Handy–Bessis bounds for the well 0.25 exp(2x) + exp(x) + 20 exp(−x) + 0.1 exp(−2x)

A particle on the whole line has H = ½p² + V, with V = 0.25 exp(2x) + exp(x) + 20 exp(−x) + 0.1 exp(−2x) and ħ = m = 1. Bound the lowest level, E₀.

Bounds, including derived ones, are rounded outwards (lower ones down, upper ones up). Widths and widening factors come from the printed numbers.

In z = eˣ the potential is 0.25z² + z + 20z⁻¹ + 0.1z⁻², and a prime is d/dx = z d/dz. The lowest state has no node, so μₜ = ∫zᵗψ dx are the moments of a positive measure. For a test function h, (H − E)h = R with
  R = −0.5h″ + (0.25z² + z + 20z⁻¹ + 0.1z⁻² − E)h.
At E = E₀, ∫Rψ dx = 0. Taking h = zᵗ for any integer t gives
  0.25μₜ₊₂ + μₜ₊₁ − [0.5t² + E]μₜ + 20μₜ₋₁ + 0.1μₜ₋₂ = 0
With μ₀ = 1, in terms of E, μ₁, μ₋₁ and μ₂,
  μ₋₂ = 10E − 10μ₁ − 200μ₋₁ − 2.5μ₂
  μ₋₃ = −10 − 2000E + 1997.5μ₁ + 40005μ₋₁ + 10Eμ₋₁ + 500μ₂
  μ₃ = −80 + 2μ₁ + 4Eμ₁ − 0.4μ₋₁ − 4μ₂
  μ₋₄ = 1997.5 + 400200E + 100E² − 399700μ₁ − 100Eμ₁ − 8005010μ₋₁ − 4000Eμ₋₁ − 100050μ₂ − 25Eμ₂

Their Hankel matrix must be positive, also when weighted by z. Where that fails, some h has R > 0, which the integral above forbids at E₀. At E = 13,
  h = z² − 17z + 94 − 140z⁻¹ + 70z⁻²
  h″ = 4z² − 17z − 140z⁻¹ + 280z⁻²
  R = 0.25z⁴ − 3.25z³ − 8.5z² + 308.5z − 1684.4 + 3838.3z⁻¹ − 3840.6z⁻² + 1386z⁻³ + 7z⁻⁴
R is positive for z > 0, with minimum 0.96 at z ≈ 2.85. As h > 0 too, the local energy E + R/h exceeds E, and E₀ > 13 (Barta).
At E = 13.6,
  h = z⁴ − 60z³ + 1300z² − 12350z + 55420 − 109600z⁻¹ + 108000z⁻² − 52000z⁻³ + 10000z⁻⁴
  h″ = 16z⁴ − 540z³ + 5200z² − 12350z − 109600z⁻¹ + 432000z⁻² − 468000z⁻³ + 160000z⁻⁴
  R = 0.25z⁶ − 14z⁵ + 243.4z⁴ − 681.5z³ − 19974.9z² + 228149z − 1083182 + 2747525z⁻¹ − 3920758z⁻² + 3100240z⁻³ − 1245200z⁻⁴ + 194800z⁻⁵ + 1000z⁻⁶
R is positive for z > 0, with minimum 8.7 at z ≈ 2.82. Also h > 0, so E₀ > 13.6.
At E = 16,
  h = z³ − 30z² + 330z − 1540 + 2780z⁻¹ − 2100z⁻² + 600z⁻³
  h″ = 9z³ − 120z² + 330z + 2780z⁻¹ − 8400z⁻² + 5400z⁻³
  R = 0.25z⁵ − 6.5z⁴ + 32z³ + 505z² − 6889.9z + 33492 − 78587z⁻¹ + 93846z⁻² − 54022z⁻³ + 11790z⁻⁴ + 60z⁻⁵
R is positive for z > 0, with minimum 6.8 at z ≈ 5.23. Here h changes sign at z ≈ 1.39 and 7.08. Kept only where h < 0, so that hR < 0, the test function is a trial state of energy below E, so E₀ < 16.
The table has the best bounds found as more moments are used, each with an exactly checked h. Diagonalization guides the search for E. The interval's width is relative to the first excitation energy, E₁ − E₀ ≈ 4.45.

moments | matrix size | E₀ | width | seconds
z⁻² to z² | 3 | ≥ 11.8 | — | 0.02
z⁻³ to z³ | 4 | ≥ 11.8 | — | 0.02
z⁻⁴ to z⁴ | 5 | ≥ 13.1 | — | 0.02
z⁻⁵ to z⁵ | 6 | [13.1, 15.5] | 0.54 | 0.04
z⁻⁶ to z⁶ | 7 | [13.75, 15.5] | 0.39 | 0.04
z⁻⁷ to z⁷ | 8 | [13.75, 14.39] | 0.14 | 0.04
z⁻⁸ to z⁸ | 9 | [13.96, 14.37] | 0.092 | 0.06
z⁻¹⁰ to z¹⁰ | 11 | [14.04, 14.17] | 0.029 | 0.08
z⁻¹² to z¹² | 13 | [14.074, 14.114] | 0.0090 | 0.1
z⁻¹⁴ to z¹⁴ | 15 | [14.087, 14.100] | 0.0029 | 0.2
z⁻¹⁶ to z¹⁶ | 17 | [14.0918, 14.0955] | 8.3×10⁻⁴ | 0.3

With moments from z⁻⁸ to z⁸: leaving out the matrix weighted by z widens the interval to [12.7, 17.4], by a factor of 11.

Let E* be the lowest level for V = 0.25 exp(2x) + 0.5 exp(x) + 20 exp(−x) + 0.1 exp(−2x). With test functions h,
  R = −0.5h″ + (0.25z² + 0.5z + 20z⁻¹ + 0.1z⁻² − E)h
  0.25μₜ₊₂ + 0.5μₜ₊₁ − [0.5t² + E]μₜ + 20μₜ₋₁ + 0.1μₜ₋₂ = 0
  μ₋₂ = 10E − 5μ₁ − 200μ₋₁ − 2.5μ₂
  μ₋₃ = −5 − 2000E + 997.5μ₁ + 40005μ₋₁ + 10Eμ₋₁ + 500μ₂
  μ₃ = −80 + 2μ₁ + 4Eμ₁ − 0.4μ₋₁ − 2μ₂
At E = 11.3,
  h = z² − 20z + 130 − 200z⁻¹ + 100z⁻²
  h″ = 4z² − 20z − 200z⁻¹ + 400z⁻²
  R = 0.25z⁴ − 4.5z³ + 9.2z² + 271z − 1943.9 + 5008z⁻¹ − 5317z⁻² + 1980z⁻³ + 10z⁻⁴
R is positive for z > 0, with minimum 2.4 at z ≈ 3.11. Also h > 0, so E* > 11.3.
At E = 14.6,
  h = z³ − 34z² + 417z − 2120 + 4100z⁻¹ − 3300z⁻² + 1000z⁻³
  h″ = 9z³ − 136z² + 417z + 4100z⁻¹ − 13200z⁻² + 9000z⁻³
  R = 0.25z⁵ − 8z⁴ + 68.15z³ + 262.9z² − 7011.6z + 40513.6 − 105668.3z⁻¹ + 137068z⁻² − 84690z⁻³ + 19670z⁻⁴ + 100z⁻⁵
R is positive for z > 0, with minimum 9.7 at z ≈ 5.55. Here h changes sign at z ≈ 1.47 and 7.13, so E* < 14.6.
Moments from z⁻¹⁶ to z¹⁶ put E* in [12.5746, 12.5774], and E* − E₀ in [−1.5209, −1.5144].